An exciton moving across a magnetic field

An electron and a hole with mass ratio m_h/m_e = 1.5 have pseudomomentum K = 0.5 across a field B = 0.5, which puts their guiding centres K/B = 1 apart. In units with reduced mass and Coulomb coupling 1, their relative motion has H = ½(p + A)² + 0.03(x − 1)² + 0.03y² − 1/r, with A = (−0.05y, 0.05x, 0). Enclose E, the lowest level with even parity under z → −z, in the 3D continuum.

Bounds, including intermediate ones, are rounded outwards (lower ones down, upper ones up). Gaps and percentages come from the printed numbers.

Expanded, H = H₀ − 1/r with H₀ = ½p² + 0.03125ρ² − 0.06x + 0.05L_z + 0.03, where ρ² = x² + y². Its normal modes have Ω⁴ − 0.13Ω² + 0.0036 = 0, or Ω = 0.2 and 0.3, and motion along z is free. So its spectrum in the sector starts at E₀ = 0.25.

By the diamagnetic inequality, 0.475(p + A)² − 1/r ≥ −0.5/0.95. The rest of H is at least 0.0548, so E ≥ −0.4716. Giving 0.445p² to the attraction puts its level n = 1 at −0.5/0.89. Then H₀ − 0.445p² has Ω⁴ − 0.01875Ω² + 1.914e-5 = 0, or Ω = 0.03292 and 0.1329; and a classical minimum of −0.01526, so it's at least 0.0676. Together, E ≥ −0.4942. From above, the trial function e^(−λr) with nℓ, m = 1s, 0 has ⟨H⟩ = 0.5λ² − λ + 0.03 + 0.0625/λ², and λ = 1.1 gives E ≤ −0.4133.

To prove E ≥ ε, show that H − ε has no negative eigenvalue. For a share t of the kinetic energy, write H − ε = [t(p² + λ²)/2 − 1/r] + W. The bracket is diagonal in the Sturmians, which are Coulomb functions with the common exponent λ and ⟨1/r⟩ = 1. Its entries are tλn − 1, with n = radial nodes + ℓ + 1, so only the first few are negative. If W ≥ 0, then W ≥ WP(PWP)⁻¹PW for any projector P (Aronszajn), and with P on a few Sturmians that leaves a finite matrix. For one function φ, with w = ⟨s, Wφ⟩ on each Sturmian s, the determinant changes sign, so that one negative eigenvalue is lifted, if ⟨φ, Wφ⟩ + Σw²/(tλn − 1) < 0. Sturmians left out of a table have w = 0.

Take t = 0.754, λ = 1.2 and ε = −0.4239. Then H₀ − 0.377p² has Ω⁴ − 0.03575Ω² + 1.6577e-4 = 0, or Ω = 0.07400 and 0.1740; and a classical minimum of −0.004392, so it's at least 0.11960. That is at least ε + tλ²/2 = 0.11898, so W ≥ 0. For the single Sturmian φ with nℓ, m = 1s, 0, which L_z annihilates,
  Wφ = [0.2952/r − 0.2661 + 0.03125ρ² − 0.06x]φ.
The table has each operator's element between s and φ at λ = 1. By scaling, w is their sum with the weights −0.2661/1.2 = −0.22175, 0.03125/1.2³ ≈ 0.0180845 and −0.06/1.2² ≈ −0.0416667, plus 0.2952 for s = φ.
s (nℓ, m) | overlap | ρ² | x | w | tλn − 1 | w²/(tλn − 1)
1s, 0 | 1 | 2 | 0 | 0.10962 | −0.0952 | −0.12622
2s, 0 | −√2/2 | −3√2 | 0 | 0.080075 | 0.8096 | 0.0079200
2p, 1 | 0 | 0 | −1 | 0.041667 | 0.8096 | 0.0021444
2p, −1 | 0 | 0 | 1 | −0.041667 | 0.8096 | 0.0021444
3s, 0 | 0 | 2√3 | 0 | 0.062647 | 1.7144 | 0.0022892
3p, 1 | 0 | 0 | 1/2 | −0.020833 | 1.7144 | 2.53e-4
3p, −1 | 0 | 0 | −1/2 | 0.020833 | 1.7144 | 2.53e-4
3d, 0 | 0 | −√6 | 0 | −0.044298 | 1.7144 | 0.0011446
4s, 0 | 0 | −1 | 0 | −0.018085 | 2.6192 | 1.25e-4
4d, 0 | 0 | 1 | 0 | 0.018085 | 2.6192 | 1.25e-4
The last column and ⟨φ, Wφ⟩ = 0.10962 add up to −2.0e-4 < 0. That lifts the bracket's only negative entry, so E ≥ −0.4239.

Now P takes all Sturmians with n ≤ N. The upper bound is Rayleigh–Ritz's in the same shells, with its own λ, and both are checked in interval arithmetic.
N | functions | λ | t | lower | upper | gap/binding | seconds, given λ
1 | 1 | 1.2 | 0.754 | −0.4238 | −0.4133 | 0.016 | 0.05
2 | 4 | 1 | 0.92 | −0.42236 | −0.4195 | 0.0043 | 0.03
3 | 10 | 1.2 | 0.75 | −0.42168 | −0.42121 | 7.0e-4 | 0.03
5 | 35 | 1.2 | 0.75 | −0.4215628 | −0.421544 | 2.8e-5 | 0.04
7 | 84 | 1.5 | 0.52 | −0.42155525 | −0.42155459 | 9.8e-7 | 0.1
The binding energy obeys 0.67155459 ≤ E₀ − E ≤ 0.67155525, and relative gaps use its lower end. The earlier lower bounds fall short of the best upper one by 7.5% (diamagnetic inequality), 11% (shared kinetic energy) and 0.35% (one-function projection).

Perturbation theory from −1/2 adds 0.0925 at first order, and −0.01400 (ℓ = 0), −0.0081 (ℓ = 1) and −5/1536 (ℓ = 2) at second order. Its total, −0.4329, is below the best lower bound by 1.7% of the binding energy.

Keeping only the lowest angular momenta, at N = 5 and the same λ, with t searched afresh:
max ℓ | its weight in ψ at N = 7 (uncertified) | lower | upper
0 | 0.9913 | −0.42254 | −0.4159
1 | 0.0072 | −0.42175 | −0.4204
2 | 0.0014 | −0.421572 | −0.421486
3 | 5.0e-5 | −0.4215642 | −0.421537

The best Ritz function's moments (uncertified), with the first trial's in brackets, are ⟨1/r⟩ ≈ 1.07 (1.10), ⟨x²⟩ ≈ 0.793 (0.826), ⟨y²⟩ ≈ 0.755 (0.826), ⟨z²⟩ ≈ 0.890 (0.826), ⟨x⟩ ≈ 0.147 (0) and ⟨L_z⟩ ≈ −0.00123 (0).

Varying m_h/m_e, which leaves E₀ the same:
m_h/m_e | binding at least | at most
1.25 | 0.67092 | 0.67093
1.5 | 0.67155 | 0.67156
2 | 0.67319 | 0.67320
5 | 0.68139 | 0.68140

The sector's lowest level of H + gx is concave in g, and its slope is the mean ⟨x⟩. So the chords between lower bounds at ±g and E ≤ −0.42155459 enclose that mean.
g | lower at g | lower at −g | mean ≥ | ≤
0.02 | −0.41912714 | −0.42501913 | 0.121 | 0.174
0.002 | −0.42126678 | −0.42185405 | 0.1439 | 0.1498
0.0002 | −0.42152594 | −0.42158466 | 0.1432 | 0.1504
The exciton's velocity is dE/dK = 0.12·(1 − ⟨x⟩), so 0.10202 ≤ dE/dK ≤ 0.10274, against 0.12 without the field.